Three strictly correlated electrons in a power-law dot

In the continuous plane, three electrons have a density ρ ∝ (1 + r²/4)⁻⁵. Pairs at distance d repel with w = exp(−d/5)/d. V is the least mean repulsion of any plan, a joint distribution of the 3 positions with density ρ.

Bounds on V are rounded outwards (lower ones down, upper ones up), and percentages come from the printed numbers unless stated otherwise.

A first bound uses only ∫r²ρ = 3·(4/3) = 4. As Σ_{i<j} d² = 3Σ|r_i|² − |Σr_i|², the mean d² of the 3 pairs is at most 1·4 = 4, and since w is falling and convex in d², V is at least 3 times w at that d²: V ≥ 1.00.

Upper bounds. The mean number N(r) within r is 1, 2 at r = 0.653, 1.12. Cut ρ into 1200 thin annuli of equal weight, deal them into 400 equally likely configurations, optimize each one's angles and rotate it at random. Placing electrons at N(r) = t, 1 + t, 2 + t for 0 < t < 1 gives V ≤ 1.43391, the zigzag t, 2 − t, 2 + t gives 1.36727, and annealing the deal gives 1.35619 (3 s).

Lower bounds. Suppose w ≥ g = u(r) + u(r′) + Σ_{l≤L} K_l(r, r′) cos lθ at all radii and mutual angles θ, where each kernel K_l is positive semidefinite. Summed over all pairs and self-pairs, its term is a sum of squared multipole moments, which average at least those of ρ (zero for l > 0). So V ≥ 2∫ρu + ½∬ρρK₀ − ½Σ∫ρK_l(r, r). A semidefinite program finds g in 18 radial splines, and interval arithmetic checks it everywhere, lowering it slightly where needed. Gaps to the best plan are relative to its repulsion:
L | unknowns | V ≥ | gap | time | g at r = r′ = 0.87
0 | 171 | 1.18519 | 13% | 6 s | 0.406
1 | 342 | 1.35499 | 0.088% | 7 s | 0.598 + 0.214 cos θ
2 | 513 | no gain | 0.088% | 7 s | 0.598 + 0.214 cos θ
3 | 684 | no gain | 0.088% | 9 s | 0.598 + 0.214 cos θ
Terms of g under 0.0005 in size are left out.

So 1.35499 ≤ V ≤ 1.35619. What follows is uncertified. In the best plan, multipole fluctuations account for 24% of the unrounded gap (l = 0) and 22% (l = 1). The rest is any other l, w − g on the plan's pairs, and discretization.

The bound's derivative approximates the Kantorovich potential v = δV/δρ; a trap −v would balance the repulsion. The last three columns are averages over the best plan, for an electron at r and for the count within r:
r | N(r) | ρ | v − v(2) | outward force | distance to nearest neighbour | count's variance
0.26 | 0.19 | 0.88 | 1.13 | 0.60 | 1.3 | 0.16
0.48 | 0.60 | 0.72 | 0.978 | 0.79 | 1.1 | 0.24
0.61 | 0.90 | 0.61 | 0.872 | 0.82 | 1.1 | 0.28
0.74 | 1.20 | 0.50 | 0.763 | 0.83 | 1.3 | 0.27
0.87 | 1.50 | 0.40 | 0.657 | 0.81 | 1.3 | 0.28
1 | 1.77 | 0.31 | 0.554 | 0.77 | 1.4 | 0.52
1.2 | 2.12 | 0.21 | 0.409 | 0.68 | 1.4 | 0.44
1.4 | 2.39 | 0.13 | 0.282 | 0.59 | 1.4 | 0.27
2 | 2.81 | 0.030 | 0 | 0.37 | 2.1 | 0.15

How closely the rounded series for g follow w at r = r′ = 0.87:
θ | w | L = 1
15° | 4.208 | 0.805
30° | 2.029 | 0.783
45° | 1.315 | 0.749
60° | 0.966 | 0.705
75° | 0.764 | 0.653
90° | 0.635 | 0.598
105° | 0.550 | 0.543
120° | 0.491 | 0.491
150° | 0.425 | 0.413
180° | 0.406 | 0.384

Each program's dual is a relaxed pair distribution. In any plan 3 + 2⟨Σ_{i<j} cos lθ⟩ is a mean square, but these distributions need to keep it nonnegative only for l ≤ L:
l | L = 1 | plan
1 | 0.2 | 0.2
2 | 0.4 | 0.4
3 | 7 | 7
4 | 0.7 | 2.4
5 | 2.2 | 1.1
6 | 5 | 4

Some of the plan's configurations, as radii and angles from the outermost, with their repulsion before rounding:
1.3 at 0°, 1.3 at 134°, 0.19 at 247°: repulsion 1.32
1.6 at 0°, 0.95 at 122°, 0.33 at 264°: repulsion 1.33
1.8 at 0°, 0.79 at 114°, 0.43 at 262°: repulsion 1.33
2.5 at 0°, 0.61 at 103°, 0.52 at 265°: repulsion 1.17
1.9 at 0°, 0.61 at 105°, 0.57 at 257°: repulsion 1.30